Quantum bond vibrations in a C₁₆H₁₂²⁺ skeleton with one five-membered ring, one seven-membered ring and one eight-membered ring

In a Su–Schrieffer–Heeger model without Coulomb terms, 14 π electrons in all, each of spin ½, move on 16 carbon atoms, bonded along 1–2–3–4–5–1, 2–10–9–8–7–6–3, 6–16–15–14–13–12–11–7. The one-electron matrix h has −t on each of the 18 bonds, and each t is the coordinate of its own untruncated oscillator, with the potential (t − 1)²/κ and the quantum ω. In units of an unstrained bond's hopping, κ = 0.6 and ω = 0.05. Enclose the ground energy E, counted from the free oscillators' zero-point energy.

Bounds are rounded outwards (lower ones down, upper ones up), and both terms of a bond's energy are rounded so as to lower it. The tables' gaps come from the printed numbers.

At t = 1, det(x + h) = (x + 1)(x² + x − 1)(x¹³ − 2x¹² − 14x¹¹ + 29x¹⁰ + 69x⁹ − 154x⁸ − 136x⁷ + 361x⁶ + 68x⁵ − 344x⁴ + 51x³ + 78x² − 8x − 1). The occupied Hückel levels are −2.419, −1.990, −1.677, −1.504, −1.356, −0.862, −0.618, which before rounding give −20.853. A Lewis structure that doubles 1–5, 2–10, 3–4, 6–16, 7–11, 8–9, 12–13, at t = 1.6, gives E ≤ −7·2.6 = −18.2.

At any geometry the electrons' energy is at least −tr|X| − 2μ, with X = h − μ, and tr|X| ≤ tr(A + XA⁻¹X)/2 for every matrix A > 0. That is quadratic in the t's, so H lies above a set of softened harmonic oscillators. For μ = 0 and a diagonal A, each atom adds −A/2. A bond gains −ct², with c the mean of 1/A on its two atoms, and its ground energy is −c/(1 − κc) + (ω/2)(√(1 − κc) − 1).
A = 2.1, as in McClelland's bound, gives E ≥ −16·1.05 − 18(0.6667 + 0.0039) = −28.8708. Better, take A = 2 on the twelve atoms with two bonds and 2.4 on the four atoms with three bonds:
nine bonds of type 2–2: c = 1/2, 1 − κc = 7/10, energy −0.7143 − 0.0041
six bonds of type 2–3: c = 11/24, 1 − κc = 29/40, energy −0.6322 − 0.0038
three bonds of type 3–3: c = 5/12, 1 − κc = 3/4, energy −0.5556 − 0.0034
So E ≥ −(12·2 + 4·2.4)/2 − 9·0.7184 − 6·0.636 − 3·0.559 = −28.7586.

From above, relaxing the bonds to t = 1 + κp, with p the bond order, moves the levels to −3.21, −2.68, −2.29, −2.03, −1.86, −1.18, −0.88, at an elastic cost of 3.718. From the unrounded levels, that determinant gives E ≤ −24.554, and mixing in states with one phonon and one electron–hole pair gives E ≤ −24.586 (20 ms). The unrounded levels' HOMO–LUMO gap goes from 0.441 to 0.686. The tables give upper minus lower bound relative to the upper bound's gain over Hückel, here 3.733. The choice A = |X|, with μ at the Fermi level, makes the inequality exact at one geometry. At the relaxed one its diagonal is 1.68, 2.06, 2.02, 1.68, 1.80, 2.07, 2.07, 1.78, 1.82, 1.78, 1.73, 1.79, 1.78, 1.76, 1.81, 1.72. The first two rows are worked above, and each later bound is a separate certificate with a full matrix A.
A | E ≥ | gap
a number | −28.8708 | 115%
by number of bonds | −28.7586 | 112%
|X| with every t ≈ 1.35 | no bound: the oscillators are unstable | undefined
|X| at the relaxed geometry | −24.712 | 3.4%
optimized (50 ms) | −24.706 | 3.2%

At the relaxed geometry the comparison potential touches the true one and is convex, so for classical nuclei that geometry is the global minimum (to 10⁻⁶ in energy). The optimized A leaves frequencies of 0.41 to 0.85 times ω. Against the determinant it loses 0.152, 3.0% of that in the potential's minimum and 97.0% in zero-point energy, while the phonon admixture gains 0.032. Uncertified:
bonds | Hückel p | relaxed t | mean t in the lower bound
1–2 | 0.54 | 1.30 | 1.30
1–5 | 0.69 | 1.43 | 1.42
2–3 | 0.39 | 1.21 | 1.22
2–10 | 0.64 | 1.41 | 1.40
3–4 | 0.62 | 1.39 | 1.37
3–6 | 0.54 | 1.33 | 1.33
4–5 | 0.61 | 1.35 | 1.35
6–7 | 0.46 | 1.27 | 1.27
6–16 | 0.52 | 1.31 | 1.31
7–8 | 0.51 | 1.29 | 1.30
7–11 | 0.57 | 1.35 | 1.34
8–9 | 0.71 | 1.45 | 1.44
9–10 | 0.57 | 1.32 | 1.32
11–12 | 0.60 | 1.36 | 1.37
12–13 | 0.62 | 1.37 | 1.37
13–14 | 0.60 | 1.37 | 1.37
14–15 | 0.60 | 1.36 | 1.35
15–16 | 0.65 | 1.40 | 1.40

one change | range of relaxed t | E ≥, relaxed A | E ≥, optimized A | E ≤ | gap
ω = 0.03 | as above | −24.649 | −24.647 | −24.574 | 2.0%
ω = 0.3 | as above | −25.493 | −25.370 | −24.717 | 17%
ω = 0.5 | as above | −26.118 | −25.841 | −24.800 | 26%
ω = 1 | as above | −27.681 | −26.897 | −24.959 | 47%
κ = 0.1 | 1.04 to 1.07 | −21.497 | −21.497 | −21.474 | 3.7%
κ = 0.2 | 1.08 to 1.14 | −22.140 | −22.139 | −22.096 | 3.5%
κ = 0.3 | 1.11 to 1.22 | −22.782 | −22.781 | −22.718 | 3.4%
κ = 1.2 | 1.38 to 1.94 | unstable | −28.624 | −28.342 | 3.8%
κ = 1.5 | 1.44 to 2.22 | unstable | −30.671 | −30.236 | 4.6%